The one-dimensional soft-Coulomb model of [Li–He]⁺

Four electrons on a continuous line repel by w(r) = 1/√(r² + 0.5625), in atomic units. Fixed nuclei of charges 3 and 2 at x = −1 and 1 attract each with v(x) = −3/√((x + 1)² + 0.5625) − 2/√((x − 1)² + 0.5625). E is the lowest singlet. Nuclear repulsion is not included.

Bounds, including those on v and orbital energies, are rounded outwards (lower ones down, upper ones up). Gaps come from the printed numbers.

Cutting the line at ±8 with Neumann conditions can only lower E, and v ≥ −0.648 outside. With one, two, three or four electrons out there, their repulsion dropped and the rest bounded as below, the energy is at least −9.322 − 0.648 = −9.970, −7.310 − 2 × 0.648 = −8.606, −4.108 − 3 × 0.648 = −6.052 or −4 × 0.648 = −2.592. So a lower bound for |x| < 8 holds on the whole line, up to −9.970.

At the nuclei, v(−1) = −4 − 2/√4.5625 = −4.936 and v(1) = −3/√4.5625 − 8/3 = −4.071. Inside the cuts, orbitals 1 to 4 have energies of at least −4.108, −3.254, −2.286, −1.617. Dropping w gives E ≥ −2 × 4.108 − 2 × 3.254 = −14.724.

A preliminary trial state gives E ≤ −10.58. Bazley's inequality w ≥ P[P(w + c)⁻¹P]⁻¹P − c holds for any projection P and shift c > 0. If P keeps the orbital products with energy under the cutoff −10.58 + 6c, all others stay at or above −10.58, and a finite matrix gives the bound. Projected singly, the pairs in the orbitals (1,1,2,2), even or odd under exchange, would trade means for harmonic means:
pair | number | ⟨w⟩ | 1/⟨1/(w + 0.2)⟩ − 0.2
(1,1) even | 1 | 0.956 | 0.871
(1,2) odd | 3 | 0.725 − 0.149 ≈ 0.576 | 0.528
(1,2) even | 1 | 0.725 + 0.149 ≈ 0.874 | 0.767
(2,2) even | 1 | 0.800 | 0.658
First order is about −14.724 + 0.956 + 3 × 0.576 + 0.874 + 0.800 ≈ −10.366. The cutoff −9.38 keeps 99 singlets and gives −10.611. The best trial state's main configurations in the first eight orbitals have these uncertified weights.
orbitals | energy | in that matrix's lowest state | in the best trial state
(1,1,2,2) | −2 × 4.108 − 2 × 3.254 = −14.724 | 0.8666 | 0.8615
(1,1,2,4) | −2 × 4.108 − 3.254 − 1.617 = −13.087 | 0.0696 | 0.0724
(1,2,2,3) | −4.108 − 2 × 3.254 − 2.286 = −12.902 | 0.0433 | 0.0440
(1,1,2,3) | −2 × 4.108 − 3.254 − 2.286 = −13.756 | 0.0134 | 0.0134
(1,1,3,3) | −2 × 4.108 − 2 × 2.286 = −12.788 | 0.0039 | 0.0042
(1,2,2,4) | −4.108 − 2 × 3.254 − 1.617 = −12.233 | 0.0005 | 0.0007
(1,2,3,3) | −4.108 − 3.254 − 2 × 2.286 = −11.934 | 0.0005 | 0.0006
all others | – | 0.0022 | 0.0032

Rayleigh–Ritz with walls at ±8 gives upper bounds, and gaps are relative to w's effect, 4.14.
c | cutoff | Neumann states | lower | upper | gap | time
0.2 | −9.38 | 99 | −10.611 | −10.585 | 0.63% | 0.13 s
0.5 | −7.58 | 301 | −10.5964 | −10.5871 | 0.22% | 0.17 s
1 | −4.58 | 1255 | −10.5906 | −10.5880 | 0.063% | 1.6 s
So −10.5906 ≤ E ≤ −10.5880. Removing electrons in turn (the least spin is lowest, by Lieb–Mattis) leaves [Li–He]²⁺ in [−9.3200, −9.3185], costing 1.2680 to 1.2721, then [Li–He]³⁺ in [−7.30940, −7.30939], costing 2.00910 to 2.01061, then [Li–He]⁴⁺ in [−4.10716, −4.10715], costing 3.20223 to 3.20225.

Moving the two nuclei gives:
distance | nuclear repulsion | that plus E
1 | 6w(1) = 4.8000 | [−6.8359, −6.8287]
1.5 | 6w(1.5) = 3.5777 | [−7.5161, −7.5099]
2 | 6w(2) = 2.80899 | [−7.7817, −7.7790]
2.5 | 6w(2.5) = 2.2988 | [−7.8818, −7.8733]
3.5 | 6w(3.5) = 1.6762 | [−7.9171, −7.9084]
The total falls at each step outwards.